A one-dimensional cluster ABCD with contact forces

The real line holds one particle A of mass 2, one particle B of mass 1, one particle C of mass 1 and a fixed centre D. H = Σpᵢ²/2mᵢ + Σgᵢⱼδ(xᵢ − xⱼ) over six pairs (ħ = 1), where g(AB) = −4, g(AC) = −3, g(AD) = −1, g(BC) = −1, g(BD) = −1 and g(CD) = 1. Is ABCD stable, and where is the bottom E of its spectrum?

Decimal bounds, including those on the margin of stability, are rounded outwards (lower ones down, upper ones up). Percentages come from the printed bounds.

A pair of reduced mass μ has the cusp exp(−κ|x|), with κ = −μg: κ(AB) = 4 × 2/3 = 8/3, κ(AC) = 3 × 2/3 = 2, κ(AD) = 1 × 2 = 2, κ(BC) = 1 × 1/2 = 1/2, κ(BD) = 1 × 1 = 1 and κ(CD) = −1 × 1 = −1. So AB is bound at −½ × 8/3 × 4 = −16/3, AC is bound at −½ × 2 × 3 = −3, AD is bound at −½ × 2 × 1 = −1, BC is bound at −½ × 1/2 × 1 = −1/4 and BD is bound at −½ × 1 × 1 = −1/2.

Share each particle's kinetic energy equally among its attractive pairs (three for A, three for B, two for C), which then have reduced masses μ(AB) = 2, μ(AC) = 3/2, μ(AD) = 6, μ(BC) = 6/5 and μ(BD) = 3. Dropping the CD repulsion leaves E ≥ −Σμg²/2 = −557/20 = −27.8500.

Barta: E is at least the least Hψ/ψ of any positive ψ. The product ψ of the six cusps cancels every δ, and decays in each gap at the rate a = Σκ of the pairs spanning it. With vᵢ = −∂ᵢ ln ψ/mᵢ, the twelve orderings up to reflection have
ordering | a | v | Hψ/ψ = −Σ½mv² | probability
ABCD | 20/3, 11/2, 2 | −10/3, 7/6, 7/2, 0 | −215/12 | 0.0385
ABDC | 20/3, 11/2, 3/2 | −10/3, 7/6, 0, 3/2 | −155/12 | 0.0514
ACBD | 20/3, 25/6, 2 | −10/3, 5/2, 13/6, 0 | −199/12 | 0.0508
ACDB | 20/3, 25/6, 25/6 | −10/3, 5/2, 0, 25/6 | −275/12 | 0.0244
ADBC | 20/3, 14/3, 3/2 | −10/3, 0, 19/6, 3/2 | −69/4 | 0.0605
ADCB | 20/3, 14/3, 25/6 | −10/3, 0, 1/2, 25/6 | −239/12 | 0.0218
BACD | 25/6, 11/2, 2 | −25/6, −2/3, 7/2, 0 | −61/4 | 0.0616
BADC | 25/6, 11/2, 3/2 | −25/6, −2/3, 0, 3/2 | −41/4 | 0.0822
BCAD | 25/6, 14/3, 2 | −25/6, −1/2, 4/3, 0 | −127/12 | 0.0726
BDAC | 25/6, 25/6, 3/2 | −25/6, 0, 4/3, 3/2 | −139/12 | 0.1085
CABD | 3/2, 25/6, 2 | −3/2, −4/3, 13/6, 0 | −21/4 | 0.2260
CBAD | 3/2, 14/3, 2 | −3/2, −19/6, 4/3, 0 | −95/12 | 0.2017
The least value, in ACDB, proves E ≥ −275/12 ≥ −22.9167. The probabilities go as 1/Πa, and averaging with their unrounded values gives E ≤ −10.8240.

The v need not be a gradient. Squaring ∂ᵢ + mᵢvᵢ proves E ≥ −max Σ½mv² whenever the separation speeds of two neighbours, before and after their exchange, add up to at least −2g: 8 for AB, 6 for AC, 2 for AD, 2 for BC, 2 for BD and −2 for CD. The centre D keeps v = 0. The optimum rounds to this, with v reversed and negated in mirror images.
ordering | v | Σ½mv²
ABCD | −2.64, 1.52, 2.94, 0 | 12.4466
ABDC | −3.44, 0.67, 0, 0.94 | 12.49985
ACBD | −3.41, 0.58, 1.16, 0 | 12.4691
ACDB | −2.27, 2.15, 0, 3.16 | 12.45695
ADBC | −2.68, 0, 2.67, 1.82 | 12.40305
ADCB | −2.82, 0, 0.15, 3 | 12.46365
BACD | −3.93, −0.09, 3.08, 0 | 12.47375
BADC | −4.72, −0.83, 0, 1.08 | 12.4113
BCAD | −4.41, −2.01, 0.82, 0 | 12.4165
BDAC | −3.82, 0, 1.17, 2.75 | 12.44635
CABD | −3.85, −1.84, 1.82, 0 | 12.45305
CBAD | −3.26, −3.66, 0.68, 0 | 12.474
In BDAC, for instance, BD has 3.82 − 1.82 = 2 with DBAC, DA has 1.17 + 0.83 = 2 with BADC and AC has 1.58 + 4.42 = 6 with BDCA. Hence E ≥ −12.49985.

For an upper bound, let the rate in a gap depend freely on the two groups that it separates: a = 6.3 for A–BCD, 4.1 for B–ACD, 2.4 for C–ABD, 3.3 for D–ABC, 5.6 for AB–CD, 5.1 for AC–BD and 5.4 for AD–BC.
ordering | probability, rounded to sum to 1 | v | Σ½mv² | contacts Σga
ABCD | 0.0505 | −3.15, 0.7, 2.3, 0 | 12.81 | −25.2 − 5.6 + 3.3 = −27.5
ABDC | 0.0695 | −3.15, 0.7, 0, 2.4 | 13.05 | −25.2 − 5.6 + 2.4 = −28.4
ACBD | 0.0555 | −3.15, 1.2, 1.8, 0 | 12.26 | −18.9 − 5.1 − 3.3 = −27.3
ACDB | 0.0447 | −3.15, 1.2, 0, 4.1 | 19.05 | −18.9 + 5.1 − 4.1 = −17.9
ADBC | 0.0721 | −3.15, 0, 3, 2.4 | 17.30 | −6.3 − 5.4 − 2.4 = −14.1
ADCB | 0.0422 | −3.15, 0, 1.3, 4.1 | 19.17 | −6.3 + 5.4 − 4.1 = −5
BACD | 0.0777 | −4.1, −0.75, 2.3, 0 | 11.61 | −16.4 − 16.8 + 3.3 = −29.9
BADC | 0.1068 | −4.1, −0.75, 0, 2.4 | 11.85 | −16.4 − 5.6 + 2.4 = −19.6
BCAD | 0.0805 | −4.1, −1.3, 1.05, 0 | 10.35 | −4.1 − 16.2 − 3.3 = −23.6
BDAC | 0.1172 | −4.1, 0, 1.35, 2.4 | 13.11 | −4.1 − 5.1 − 7.2 = −16.4
CABD | 0.1457 | −2.4, −1.35, 1.8, 0 | 6.323 | −7.2 − 20.4 − 3.3 = −30.9
CBAD | 0.1376 | −2.4, −3, 1.05, 0 | 8.483 | −2.4 − 21.6 − 3.3 = −27.3
The unrounded entries give E ≤ −11.6348, and sums of 3, 8 and 24 such functions give −11.7418, −11.8209 and −11.8917 (1.2 s).

Against E ≤ −11.8917, relative gaps are 134% for shared kinetic energy, 93% for Barta and 4.7% for the unrounded v, whose bound is −12.4494 (30 ms). Dropping the CD repulsion lowers that to −13.631. Uncertified, the optimum's multipliers (and the trial state) give probability 0.126 (0.127) to BDAC, 0.084 (0.120) to CABD and 0.092 (0.119) to CBAD, the trial state's three likeliest orderings, while ⟨δ⟩ is 3.05 (3.01) for AB, 2.21 (2.12) for AC, 2.95 (2.82) for AD, 1.54 (1.54) for BC, 2.30 (2.21) for BD and 0.71 (1.21) for CD.

The same bound on the fragments gives thresholds of at least −9.9338 for D + ABC, at least −8.5672 for C + ABD, −16/3 for AB + CD, at least −3.7300 for B + ACD, −7/2 for AC + BD, −5/4 for AD + BC and at least −0.7763 for A + BCD. So ABCD is stable, by at least 1.9579, or about 16% of |E|.